Adsorbed layer on the centred square lattice, with V₁, V₂, V₂′, V₃′, ε_A and ε_B

The infinite centred square lattice consists of the integer points (x, y), of type A where x + y is even and B where it is odd, with metric R² = x² + y². Each site has an occupation n = 0 or 1, and H = Σ V nᵢnⱼ, counting each pair once, with couplings labelled by symmetry class. A particle also costs ε_A on type A and ε_B on type B. The particles model adatoms on the top (A) and hollow (B) sites of an fcc(100) face, ignoring any lower symmetry of the substrate.

class | R² | example | pairs per site
1 | 1 | (0,0) to (1,0), A–B | 2
2 | 2 | (0,0) to (1,1), A–A | 1
2′ | 2 | (1,0) to (0,1), B–B | 1
3′ | 4 | (−1,0) to (1,0), B–B | 1

Bound the least energy per site E₀ at each coverage θ from 0 to 1, for (V₁, V₂, V₂′, V₃′, ε_A, ε_B) = (12, −3, 7, 5, 0, 8), (20, 8, 2, 2, 19, 0), (5, 2, −1, 1, 0, 5), (8, 2, 8, 5, 0, 0), (8, 3, 4, 2, 0, 3) and (3, 1, 1, 2, 2, 0).

With spatial averages θ = ⟨n⟩ and P = ⟨nᵢnⱼ⟩, the energy per site is E = 2V₁P₁ + V₂P₂ + V₂′P₂′ + V₃′P₃′ + (1/2)ε_A θ_A + (1/2)ε_B θ_B. An inequality that holds in every state of a small cluster can be averaged over all the cluster's symmetry images. That makes it a linear constraint on these moments in any configuration, periodic or not. Below, a, b, c, … are the values on a cluster's sites, in order, and brackets give the classes of their pairs. Coexisting domains of two structures attain the chord between their points (θ, E). Kanamori's method proves a chord to be E₀ by writing E minus the chord as a sum of nonnegative terms. Overall θ = (θ_A + θ_B)/2.

For (12, −3, 7, 5, 0, 8), E = 4θ_B + 24P₁ − 3P₂ + 7P₂′ + 5P₃′. A search of periodic cells suggests these structures, with moments (θ_A, θ_B, P₁, P₂, P₂′, P₃′):
I: the empty lattice; (0, 0, 0, 0, 0, 0); θ = 0, E = 0
II: particles on type A and vacancies on type B; (1, 0, 0, 1, 0, 0); θ = 1/2, E = −3
III: vacancies only at (1,0), (1,2), (0,3), with periods (2,2), (2,−2) (8-site 2×2 cell); (1, 1/4, 1/4, 1, 0, 0); θ = 5/8, E = 4
IV: vacancies only where x − y ≡ 1 mod 4 (4-site cell); (1, 1/2, 1/2, 1, 1/4, 0); θ = 3/4, E = 51/4
V: vacancies only at (1,0), with periods (2,2), (2,−2) (8-site 2×2 cell); (1, 3/4, 3/4, 1, 1/2, 1/2); θ = 7/8, E = 24
VI: the full lattice; (1, 1, 1, 1, 1, 1); θ = 1, E = 37

On the pair a (0,0), b (1,1) [types AA; in class 2], L₁ = ⟨a(1−b)⟩ = θ_A − P₂ ≥ 0.
Chord I–II is exact, as E + 6θ = 3L₁ + 7θ_B + 24P₁ + 7P₂′ + 5P₃′ ≥ 0.
On (0,0), (1,0) [types AB; in class 1], L₂ = ⟨(1−a)(1−b)⟩ = 1 − θ_A − θ_B + P₁ ≥ 0.
Chord II–III is exact, as E − (56θ − 31) = 24L₂ + 4(1 − θ_A) + 3(1 − P₂) + 7P₂′ + 5P₃′ ≥ 0.
On the square a (0,−1), b (−1,0), c (1,0), d (0,1) [types BBBB; ab, ac, bd, cd in class 2′; ad, bc in 3′], the integer N = a+b+c+d has ⟨N⟩ = 4θ_B and ⟨N²⟩ = 4θ_B + 8P₂′ + 4P₃′, so (N−1)(N−2) ≥ 0 gives L₃ = 1 − 4θ_B + 4P₂′ + 2P₃′ ≥ 0.
Chord III–IV is exact, as E − (70θ − 159/4) = 24L₂ + (7/4)L₃ + 11(1 − θ_A) + 3(1 − P₂) + (3/2)P₃′ ≥ 0.
On (−1,0), (1,0) [types BB; in class 3′], L₄ = ⟨(1−a)(1−b)⟩ = 1 − 2θ_B + P₃′ ≥ 0.
On the sites of L₃, N = a+b+c+d has ⟨N⟩ = 4θ_B and ⟨N²⟩ = 4θ_B + 8P₂′ + 4P₃′, so (N−2)(N−3) ≥ 0 gives L₅ = 3 − 8θ_B + 4P₂′ + 2P₃′ ≥ 0.
Chord IV–V is exact, as E − (90θ − 219/4) = 24L₂ + (3/2)L₄ + (7/4)L₅ + 21(1 − θ_A) + 3(1 − P₂) ≥ 0.
On (1,0), (0,1) [types BB; in class 2′], L₆ = ⟨(1−a)(1−b)⟩ = 1 − 2θ_B + P₂′ ≥ 0.
Chord V–VI is exact, as E − (104θ − 67) = 24L₂ + 5L₄ + 7L₆ + 28(1 − θ_A) + 3(1 − P₂) ≥ 0.

So at chemical potential μ the ground state has θ = 1/2 for −6 < μ < 56, θ = 5/8 for 56 < μ < 70, θ = 3/4 for 70 < μ < 90 and θ = 7/8 for 90 < μ < 104. A linear program at fixed θ also bounds E₀, starting from the range that the one-site moments leave each term alone (Fréchet's inequalities). The table gives its bound at the θ of II, III, IV and V as larger clusters are admitted, and the worst gap there, relative to the 53/4 by which II beats a random arrangement with the same θ, which has E = 41/4.

θ | 1/2 | 5/8 | 3/4 | 7/8 | gap
each term alone (Fréchet) | −3 | 4 | 11 | 24 | 13%
plus L on ≤ 4 sites | −3 | 4 | 51/4 | 24 | 0

For (20, 8, 2, 2, 19, 0), E = (19/2)θ_A + 40P₁ + 8P₂ + 2P₂′ + 2P₃′. The candidates are:
I: θ = 0, E = 0
VII: particles only at (1,0), with periods (2,2), (2,−2) (8-site 2×2 cell); (0, 1/4, 0, 0, 0, 0); θ = 1/8, E = 0
VIII: particles only where x − y ≡ 1 mod 4 (4-site cell); (0, 1/2, 0, 0, 1/4, 0); θ = 1/4, E = 1/2
IX: particles only at (1,0), (1,2), (0,3), with periods (2,2), (2,−2) (8-site 2×2 cell); (0, 3/4, 0, 0, 1/2, 1/2); θ = 3/8, E = 2
X: vacancies on type A and particles on type B; (0, 1, 0, 0, 1, 1); θ = 1/2, E = 4
XI: vacancies only at (0,0), with periods (2,0), (0,2) (4-site √2×√2 cell); (1/2, 1, 1/2, 0, 1, 1); θ = 3/4, E = 115/4
VI: θ = 1, E = 123/2

Chord I–VII is exact, as E = (19/2)θ_A + 40P₁ + 8P₂ + 2P₂′ + 2P₃′ ≥ 0.
Chord VII–VIII is exact, as E − (4θ − 1/2) = (1/2)L₃ + (15/2)θ_A + 40P₁ + 8P₂ + P₃′ ≥ 0.
Chord VIII–IX is exact, as E − (12θ − 5/2) = L₄ + (1/2)L₅ + (7/2)θ_A + 40P₁ + 8P₂ ≥ 0.
Chord IX–X is exact, as E − (16θ − 4) = 2L₄ + 2L₆ + (3/2)θ_A + 40P₁ + 8P₂ ≥ 0.
Chord X–XI is exact, as E − (99θ − 91/2) = 40L₂ + 2L₄ + 2L₆ + (3/2)(1 − θ_B) + 8P₂ ≥ 0.
On the sites of L₁, L₇ = ⟨(1−a)(1−b)⟩ = 1 − 2θ_A + P₂ ≥ 0.
Chord XI–VI is exact, as E − (131θ − 139/2) = 40L₂ + 2L₄ + 2L₆ + 8L₇ + (35/2)(1 − θ_B) ≥ 0.
So θ = 1/8 for 0 < μ < 4, θ = 1/4 for 4 < μ < 12, θ = 3/8 for 12 < μ < 16, θ = 1/2 for 16 < μ < 99 and θ = 3/4 for 99 < μ < 131.

For (5, 2, −1, 1, 0, 5), E = (5/2)θ_B + 10P₁ + 2P₂ − P₂′ + P₃′. The candidates are:
I: θ = 0, E = 0
XII: particles only at (0,0), with periods (2,0), (0,2) (4-site √2×√2 cell); (1/2, 0, 0, 0, 0, 0); θ = 1/4, E = 0
II: θ = 1/2, E = 2
XI: θ = 3/4, E = 15/2
VI: θ = 1, E = 29/2

On (−1,0), (1,0), (0,1) [types BBB; ac, bc in 2′; ab in 3′], (a+b−c)(a+b−c−1) ≥ 0 gives L₈ = θ_B − 2P₂′ + P₃′ ≥ 0.
Chord I–XII is exact, as E = (1/2)L₈ + 2θ_B + 10P₁ + 2P₂ + (1/2)P₃′ ≥ 0.
On (0,0), (1,0), (1,1) [types ABA; ab, bc in 1; ac in 2], (a+b+c−1)(a+b+c−2) ≥ 0 gives L₉ = 1 − 2θ_A − θ_B + 2P₁ + P₂ ≥ 0.
Chord XII–II is exact, as E − (8θ − 2) = (1/2)L₈ + 2L₉ + 6P₁ + (1/2)P₃′ ≥ 0.
On the square a (0,0), b (1,0), c (0,1), d (1,1) [types ABBA; ab, ac, bd, cd in 1; ad in 2; bc in 2′], N = a+b+c+d has ⟨N⟩ = 2θ_A + 2θ_B and ⟨N²⟩ = 2θ_A + 2θ_B + 8P₁ + 2P₂ + 2P₂′, so (N−2)(N−3) ≥ 0 gives L₁₀ = 3 − 4θ_A − 4θ_B + 4P₁ + P₂ + P₂′ ≥ 0.
Chord II–XI is exact, as E − (22θ − 9) = 5L₂ + (1/2)L₇ + L₈ + (1/2)L₉ + L₁₀ ≥ 0.
Chord XI–VI is exact, as E − (28θ − 27/2) = 10L₂ + (5/6)L₄ + 2L₇ + (1/6)L₈ + (2/3)(1 − P₂′) ≥ 0.
So θ = 1/4 for 0 < μ < 8, θ = 1/2 for 8 < μ < 22 and θ = 3/4 for 22 < μ < 28. At θ = 1/2 the linear program's bound, with Fréchet's inequalities always kept, drops from 2 to 7/4 without L₈. No other single L matters there.

For (8, 2, 8, 5, 0, 0), E = 16P₁ + 2P₂ + 8P₂′ + 5P₃′. The candidates are:
I: θ = 0, E = 0
XII: θ = 1/4, E = 0
II: θ = 1/2, E = 2
III: θ = 5/8, E = 6
IV: θ = 3/4, E = 12
V: θ = 7/8, E = 41/2
VI: θ = 1, E = 31

Chord I–XII is exact, as E = 16P₁ + 2P₂ + 8P₂′ + 5P₃′ ≥ 0.
On the sites of L₁₀, N = a+b+c+d has ⟨N⟩ = 2θ_A + 2θ_B and ⟨N²⟩ = 2θ_A + 2θ_B + 8P₁ + 2P₂ + 2P₂′, so (N−1)(N−2) ≥ 0 gives L₁₁ = 1 − 2θ_A − 2θ_B + 4P₁ + P₂ + P₂′ ≥ 0.
Chord XII–II is exact, as E − (8θ − 2) = 2L₁₁ + 8P₁ + 6P₂′ + 5P₃′ ≥ 0.
Chord II–III is exact, as E − (32θ − 14) = 8L₂ + 2L₁₀ + 6P₂′ + 5P₃′ ≥ 0.
Chord III–IV is exact, as E − (48θ − 24) = 16L₂ + 2L₃ + 2L₇ + 4(1 − θ_A) + P₃′ ≥ 0.
Chord IV–V is exact, as E − (68θ − 39) = 16L₂ + L₄ + 2L₅ + 2L₇ + 14(1 − θ_A) ≥ 0.
Chord V–VI is exact, as E − (84θ − 53) = 16L₂ + 5L₄ + 8L₆ + 2L₇ + 22(1 − θ_A) ≥ 0.
So θ = 1/4 for 0 < μ < 8, θ = 1/2 for 8 < μ < 32, θ = 5/8 for 32 < μ < 48, θ = 3/4 for 48 < μ < 68 and θ = 7/8 for 68 < μ < 84.

For (8, 3, 4, 2, 0, 3), E = (3/2)θ_B + 16P₁ + 3P₂ + 4P₂′ + 2P₃′. The candidates are:
I: θ = 0, E = 0
XII: θ = 1/4, E = 0
II: θ = 1/2, E = 3
III: θ = 5/8, E = 59/8
XIII: vacancies only at (1,0), with periods (2,0), (0,2) (4-site √2×√2 cell); (1, 1/2, 1/2, 1, 0, 1/2); θ = 3/4, E = 51/4
V: θ = 7/8, E = 153/8
VI: θ = 1, E = 53/2

Chord I–XII is exact, as E = (3/2)θ_B + 16P₁ + 3P₂ + 4P₂′ + 2P₃′ ≥ 0.
Chord XII–II is exact, as E − (12θ − 3) = (3/4)L₇ + (9/4)L₁₁ + 7P₁ + (7/4)P₂′ + 2P₃′ ≥ 0.
Chord II–III is exact, as E − (35θ − 29/2) = 7L₂ + (3/4)L₇ + (9/4)L₁₀ + (7/4)P₂′ + 2P₃′ ≥ 0.
On the centred square a (0,−1), b (−1,0), c (0,0), d (1,0), e (0,1) [types BBABB; ac, bc, cd, ce in 1; ab, ad, be, de in 2′; ae, bd in 3′], N = a+b+c+d+e has ⟨N⟩ = θ_A + 4θ_B and ⟨N²⟩ = θ_A + 4θ_B + 8P₁ + 8P₂′ + 4P₃′, so (N−2)(N−3) ≥ 0 gives L₁₂ = 3 − 2θ_A − 8θ_B + 4P₁ + 4P₂′ + 2P₃′ ≥ 0.
Chord III–XIII is exact, as E − (43θ − 39/2) = 15L₂ + (3/4)L₃ + 3L₇ + (1/4)L₁₂ ≥ 0.
Chord XIII–V is exact, as E − (51θ − 51/2) = 16L₂ + L₅ + 3L₇ + (7/2)(1 − θ_A) ≥ 0.
Chord V–VI is exact, as E − (59θ − 65/2) = 16L₂ + 2L₄ + 4L₆ + 3L₇ + (15/2)(1 − θ_A) ≥ 0.
So θ = 1/4 for 0 < μ < 12, θ = 1/2 for 12 < μ < 35, θ = 5/8 for 35 < μ < 43, θ = 3/4 for 43 < μ < 51 and θ = 7/8 for 51 < μ < 59.

For (3, 1, 1, 2, 2, 0), E = θ_A + 6P₁ + P₂ + P₂′ + 2P₃′. The candidates are:
I: θ = 0, E = 0
VII: θ = 1/8, E = 0
VIII: θ = 1/4, E = 1/4
XIV: particles only where x − y ≡ 0 mod 3 (6-site cell); (1/3, 1/3, 0, 1/6, 1/6, 0); θ = 1/3, E = 2/3
II: θ = 1/2, E = 2
III: θ = 5/8, E = 7/2
IV: θ = 3/4, E = 21/4
V: θ = 7/8, E = 8
VI: θ = 1, E = 11

Chord I–VII is exact, as E = θ_A + 6P₁ + P₂ + P₂′ + 2P₃′ ≥ 0.
Chord VII–VIII is exact, as E − (2θ − 1/4) = (1/4)L₃ + 6P₁ + P₂ + (3/2)P₃′ ≥ 0.
On a (−1,0), b (0,0), c (1,0), d (0,1) [types BABB; ab, bc, bd in 1; ad, cd in 2′; ac in 3′], N = a+b+c+d has ⟨N⟩ = θ_A + 3θ_B and ⟨N²⟩ = θ_A + 3θ_B + 6P₁ + 4P₂′ + 2P₃′, so (N−1)(N−2) ≥ 0 gives L₁₃ = 1 − θ_A − 3θ_B + 3P₁ + 2P₂′ + P₃′ ≥ 0.
On a (−1,0), b (0,0), c (1,0), d (1,1), e (−1,2), f (1,2) [types BABABB], add these lines, whose means follow the arrows:
  −(b + d) → −2θ_A
  e − (a + c + f) → −2θ_B
  2(bc + cd) + ab + df → 6P₁
  2bd → 2P₂
  ac + cf → 2P₃′
  ad + bf − (be + de) → 0, in a further class 4, with R² = 5
  af − ce → 0, in a further class 5′, with R² = 8
Over 2⁶ states the least sum is −1, so L₁₄ = 1 − 2θ_A − 2θ_B + 6P₁ + 2P₂ + 2P₃′ ≥ 0.
Chord VIII–XIV is exact, as E − (5θ − 1) = (1/2)L₁₃ + (1/2)L₁₄ + (3/2)P₁ + (1/2)P₃′ ≥ 0.
On (−1,0), (0,0), (1,0) [types BAB; ab, bc in 1; ac in 3′], (a+b+c−1)(a+b+c−2) ≥ 0 gives L₁₅ = 1 − θ_A − 2θ_B + 2P₁ + P₃′ ≥ 0.
Chord XIV–II is exact, as E − (8θ − 2) = L₁₁ + L₁₅ + P₃′ ≥ 0.
Chord II–III is exact, as E − (12θ − 4) = (1/3)L₂ + (2/3)L₇ + (1/3)L₁₀ + (1/3)L₁₃ + (5/3)L₁₅ ≥ 0.
Chord III–IV is exact, as E − (14θ − 21/4) = 2L₂ + L₇ + (1/4)L₁₂ + (3/2)L₁₅ ≥ 0.
Chord IV–V is exact, as E − (22θ − 45/4) = 6L₂ + (3/2)L₄ + (1/4)L₅ + L₇ + 2(1 − θ_A) ≥ 0.
Chord V–VI is exact, as E − (24θ − 13) = 6L₂ + 2L₄ + L₆ + L₇ + 3(1 − θ_A) ≥ 0.
So θ = 1/8 for 0 < μ < 2, θ = 1/4 for 2 < μ < 5, θ = 1/3 for 5 < μ < 8, θ = 1/2 for 8 < μ < 12, θ = 5/8 for 12 < μ < 14, θ = 3/4 for 14 < μ < 22 and θ = 7/8 for 22 < μ < 24.

The searches whose results were kept took 0.6 s.